The scattering parameter of the finite-range potential r⁴(1 − r⁴) in two dimensions, |m| = 1, bounded by its Born series

In the continuum in two dimensions, H = −∇² + g v(r) (ħ = 1, mass ½), with v(r) = r⁴(1 − r⁴) for r < 1 and v = 0 beyond. At zero energy and |m| = 1 the radial function R approaches r − a/r. How tightly do N Born terms confine a at g = 200 and g = −33, and what changes with |m| = 2?

Bounds are rounded outwards (lower ones down, upper ones up), as is the limit on the eigenvalues x, but coefficients in formulas go to the nearest. Percentages, except shares of μ, come from the printed numbers.

Expand R/r = Σ(−g)ⁿfₙ from the free solution f₀ = 1. Later orders are bounded and solve −fₙ₊₁″ − 3fₙ₊₁′/r = v fₙ with fₙ₊₁′(1) = −2fₙ₊₁(1). Then a = m₀g − m₁g² + m₂g³ − …, with mₙ = fₙ₊₁(1).

v f₀ = r⁴ − r⁸
f₁ = 1/30 − r⁶/48 + r¹⁰/120
m₀ = 1/48 ≈ 0.02083333
v f₁ = r⁴/30 − r⁸/30 − r¹⁰/48 + 7r¹⁴/240 − r¹⁸/120
f₂ = 109/115200 − r⁶/1440 + r¹⁰/3600 + r¹²/8064 − 7r¹⁶/69120 + r²⁰/52800
m₁ = 19/33264 ≈ 0.0005711881
m₂ = 1013/63866880, m₃ ≈ 4.409025×10⁻⁷, m₄ ≈ 1.225725×10⁻⁸, m₅ ≈ 3.407590×10⁻¹⁰

These are moments of a positive measure μ on the eigenvalues x of the Birman–Schwinger kernel K = √v (−∇²)⁻¹ √v, and a = ∫ g dμ/(1 + gx). Here Tr K = 1/30 ≈ 0.033333 and Tr K² = 1/1280 = 0.00078125, which exceeds each x², so 0 < x < 1/35. For g > −35, Jensen's inequality for dμ shows that (g/48)/(1 + 19g/693) is below a for repulsion and above it for attraction. For x dμ it gives a ≤ g/48 − (19g²/33264)/(1 + 1013g/36480). For (1 − 35x)dμ, whose mean is (m₁ − 35m₂)/(m₀ − 35m₁) = 205/10752, it gives a ≥ (128g/50589)/(1 + 205g/10752) + (14815g/809424)/(1 + g/35). With m₀m₂ − m₁² = 2963/708155965440, m₀m₃ − m₁m₂ ≈ 1.2579×10⁻¹⁰ and m₁m₃ − m₂² ≈ 2.6327×10⁻¹³, the two-point Gauss rule sharpens the first formula to (g/48 + 0.0000551367g²)/(1 + 0.0300636g + 0.0000629207g²). Decimals are shown rounded, while these formulas, the Born sums and the bounds use unrounded ones. The tables use such rules for N moments, fixing nodes at the ends of the range as needed (Radau, Lobatto), and gaps are relative to a as found by direct integration.

At g = 200 the series diverges, its radius being below m₀/m₁ ≈ 36.47:
N | Born sum | lower | upper | gap
1 | 4.167 | 0.620 | 4.17 | 531%
2 | −18.68 | 0.642 | 0.764 | 18%
3 | 108.2 | 0.650 | 0.681 | 4.6%
4 | −597.2 | 0.66867 | 0.6779 | 1.4%
5 | 3325 | 0.66873 | 0.669108 | 0.056%
6 | −18480 | 0.6690532 | 0.669099 | 0.0068%
Direct integration (uncertified) gives 0.6690548, so the upper bound has 96% of the slack at N = 4. The hard sphere's a ≤ 1 beats the upper bound up to N = 1.

At g = −33 the sector has no bound state, since 33 < 35:
N | Born sum | lower | upper | gap
1 | −0.6875 | −12.04 | −0.68 | 138%
2 | −1.310 | −11.58 | −7.21 | 53%
3 | −1.880 | −10.80 | −8.124 | 33%
4 | −2.402 | −9.11 | −8.21039 | 11%
5 | −2.882 | −8.226 | −8.211263 | 0.18%
6 | −3.322 | −8.21164 | −8.21128553 | 0.0043%
Direct integration (uncertified) gives −8.21128567, so the four-term sum misses by 71% and the Gauss rule by 0.011%.

With |m| = 2, R approaches r² − a/r², R/r² = Σ(−g)ⁿfₙ, f₀ = 1 and −fₙ₊₁″ − 5fₙ₊₁′/r = v fₙ with fₙ₊₁′(1) = −4fₙ₊₁(1):
v f₀ = r⁴ − r⁸
f₁ = 1/60 − r⁶/60 + r¹⁰/140
m₀ = 1/140 ≈ 0.007142857
v f₁ = r⁴/60 − r⁸/60 − r¹⁰/60 + r¹⁴/42 − r¹⁸/140
f₂ = 43/201600 − r⁶/3600 + r¹⁰/8400 + r¹²/11520 − r¹⁶/13440 + r²⁰/67200
m₁ = 11/134400 ≈ 0.00008184524
m₂ = 5143/5277888000, m₃ ≈ 1.166469×10⁻⁸
Now Tr K = 1/60 ≈ 0.016667, so 0 < x < 1/60. For g > −60, (935g/155648)/(1 + 1371g/130900) + (6187g/5447680)/(1 + g/60) ≤ a ≤ g/140 − (11g²/134400)/(1 + 5143g/431970). At g = 200 that is 0.440 ≤ a ≤ 0.4604, around the integrated 0.45395, a gap of 4.5% instead of 4.6%. The Gauss rule (g/140 + 0.0000154915g²)/(1 + 3794g/278415 + 0.0000197223g²) gives a ≥ 0.45371. Numerically, the largest x is 1/83.45 instead of 1/35.97, and its share of μ 95% instead of 98%.